Casimir bounds for Fe₇ as a sulfide-bridged trigonal prism with one end capped

Sites 1, 5, 6, 7 are Fe²⁺ (s = 2); sites 2, 3, 4 are Fe³⁺ (s = 5/2). H = Σ J Sᵢ·Sⱼ over 12 bonds (model values, cm⁻¹):
J = 250 on 2–5, 3–6, 4–7
J = 200 on 2–3, 2–4, 3–4
J = 100 on 1–2, 1–3, 1–4, 5–6, 5–7, 6–7
Bound E₀, the lowest of its 135,000 energies, by splitting H into solvable pieces.

Bounds are rounded outwards (lower ones down, upper ones up). Gaps, the slack and its shares come from the printed numbers.

If H is a sum of pieces, E₀ is at least the sum of their lowest eigenvalues. S(A) sums the spins on the sites A, so S(A)² = Σ s(s+1) + 2Σ Sᵢ·Sⱼ. Two such spins of sizes a and b, coupled to c (written a ⊗ b → c), have S(A)·S(B) = [c(c+1) − a(a+1) − b(b+1)]/2. Images are under the 6 symmetries generated by (3 4)(6 7) and (2 3)(5 6).

Minimizing each bond, E₀ ≥ −3×100×2×(5/2 + 1) − 3×200×(5/2)×(5/2 + 1) − 3×250×2×(5/2 + 1) − 3×100×2×(2 + 1) = −14400. That would need S₂·S(1,3,4,5) = −2×7 − 2×8.75 = −31.5, below its minimum −25.

A star is a site with some of its neighbours. A linear program shares the couplings among stars:
  100 S₂·S(1,3,4,5) ≥ −100×(5/2)×(9 + 1) = −2500; likewise S₃·S(1,2,4,6) and S₄·S(1,2,3,7)
  50 S₅·S(2,6,7) ≥ −50×2×(13/2 + 1) = −750; likewise S₆·S(3,5,7) and S₇·S(4,5,6)
  100 S₂·S₅ ≥ −100×2×(5/2 + 1) = −700; likewise S₃·S₆ and S₄·S₇
Pairs in several pieces get their full J: 2×100 = 200 on 2–3; 2×100 + 50 = 250 on 2–5; 2×50 = 100 on 5–6 (and pairs equivalent by symmetry). So E₀ ≥ −3×2500 − 3×750 − 3×700 = −11850. No weights do better: ⟨Sᵢ·Sⱼ⟩ = −5 on 1–2, 1–3, 1–4; −6.5 on 2–3, 2–4, 3–4; −7 on 2–5, 3–6, 4–7; −4 on 5–6, 5–7, 6–7 obeys all such inequalities at this energy. But it makes S(1,2,3,4)² = 32.25 + 2×(−3×5 − 3×6.5) = −36.75, below its minimum 0.75.

Adding triangles and tetrahedra:
  50 S(1,2,3,4)² ≥ 50×(1/2)×(3/2) = 37.5
  50 S(2,3,4)² ≥ 50×(1/2)×(3/2) = 37.5
  50 S(5,6,7)² ≥ 0
  250 S₂·S₅ ≥ −250×2×(5/2 + 1) = −1750; likewise S₃·S₆ and S₄·S₇
Pairs in several pieces get their full J: 2×100 = 200 on 2–3 (and pairs equivalent by symmetry). Subtract the squares' s(s+1) terms, 200×6 + 300×8.75 = 3825. So E₀ ≥ 37.5 + 37.5 − 3×1750 − 3825 = −9000. Bicliques such as S(1,2)·S(3,4) gain nothing.

S(A)², S(B)² and S(A)·S(B) commute, so mixed pieces are solvable too, bonded or not:
  40 S₂·S(1,3,4,5) + 9 S(1,3,4,5)² is least at 5/2 ⊗ 5 → 5/2: 40×(−15) + 9×30 = −330 [3 images]
  −30 S₅·S(3,4,6,7) + 30 S(3,4,6,7)² is least at 2 ⊗ 1 → 3: −30×2 + 30×2 = 0 [3 images]
  −18 S₅·S(1,3,4) + 6 S(1,3,4)² is least at 2 ⊗ 3 → 5: −18×6 + 6×12 = −36 [3 images]
  42 S₅·S(2,6,7) + 8 S(2,6,7)² is least at 2 ⊗ 9/2 → 5/2: 42×(−11) + 8×24.75 = −264 [3 images]
  −46 S₅·S(3,4) + 15 S(3,4)² is least at 2 ⊗ 3 → 5: −46×6 + 15×12 = −96 [3 images]
  48 S₂·S₅ ≥ −48×2×(5/2 + 1) = −336; likewise S₃·S₆ and S₄·S₇
Pairs in several pieces get their full J: 40 + 2×18 + 2×12 = 100 on 1–2; 18 − 18 = 0 on 1–5; 60 + 2×40 + 30 + 18 + 12 = 200 on 2–3; 2×60 + 48 + 42 + 40 = 250 on 2–5; 60 + 18 + 16 − 18 − 30 − 46 = 0 on 2–6; 60 + 2×42 + 16 − 2×30 = 100 on 5–6 (and pairs equivalent by symmetry). Subtract the squares' s(s+1) terms, 384×8.75 + 300×6 = 5160. So E₀ ≥ −3×330 − 3×36 − 3×264 − 3×96 − 3×336 − 5160 = −8346.

Any state's mean energy bounds E₀ from above. A collinear state with 3, 4, 5 down frustrates 1–2, 3–4, 6–7 and gives −5×1250 − 2×500 − 2×400 + 400 + 500 + 1250 = −5900. In a coupled state Sᵢ acts as gᵢS(A) (projection theorem), with g = 1 at first. Joining A to B adds the energy K times the product S(A)·S(B), where K = Σ J gᵢgⱼ over the bonds between them:
  Align S(1,6) to 4: g = 1/2.
  Align S(2,7) to 9/2: g = 4/9 for s = 2 and 5/9 for s = 5/2.
  Align S(4,5) to 9/2: g = 4/9 for s = 2 and 5/9 for s = 5/2.
  S(1,6) with S₃, 4 ⊗ 5/2 → 3/2: product (3.75 − 20 − 8.75)/2 = −12.5, K = 100×(1/2) + 250×(1/2) = 175, energy −2187.5.
  S(2,7) with S(4,5), 9/2 ⊗ 9/2 → 0: product (0 − 24.75 − 24.75)/2 = −24.75, K = 200×(5/9)×(5/9) + 2×250×(4/9)×(5/9) + 100×(4/9)×(4/9) = 16600/81, energy −45650/9.
So E₀ ≤ −2187.5 − 45650/9 < −7259.7, with S = 3/2 carried by S(1,3,6).

method | certified E₀ | relative gap to −7792.8
12 bonds | ≥ −14400.0 | 85%
+ 49 stars | ≥ −11850.0 | 52%
+ 6 triangles and tetrahedra | ≥ −9000.0 | 15%
+ 6 bicliques | ≥ −9000.0 | 15%
18 pieces as above | ≥ −8346.0 | 7.1%
best mixed pieces found (<0.1 s) | ≥ −8340.1 | 7.0%
SDP, ⟨O†O⟩ ≥ 0 for O linear in the spins (6 moments, <0.1 s) | ≥ −9087.2 | 17%
SDP, O quadratic (56 moments, <0.1 s) | ≥ −7920.7 | 1.6%
collinear | ≤ −5900.0 | 24%
coupled | ≤ −7259.7 | 6.8%
matrix-product state (80 multiplets kept, S = 3/2, 1 s) | ≤ −7792.8 | 0

Uncertified ⟨Sᵢ·Sⱼ⟩, averaged over images, in the matrix-product state (coupled state in brackets): −0.92 (−2.08) on 1–2, −3.37 (−2.55) on 2–3, −6.45 (−6.16) on 2–5, −2.18 (−1.63) on 5–6. The last split's slack, −7792.8 + 8346 = 553.2, divides among its pieces by how far their means in that state (from unrounded correlations) exceed their minima:
piece | mean | minimum | share with images
−30 S₅·S(3,4,6,7) + 30 S(3,4,6,7)² | 51.5 | 0 | 28%
−46 S₅·S(3,4) + 15 S(3,4)² | −58 | −96 | 21%
40 S₂·S(1,3,4,5) + 9 S(1,3,4,5)² | −300 | −330 | 16%
48 S₂·S₅ | −310 | −336 | 14%
−18 S₅·S(1,3,4) + 6 S(1,3,4)² | −15 | −36 | 11%
42 S₅·S(2,6,7) + 8 S(2,6,7)² | −246 | −264 | 10%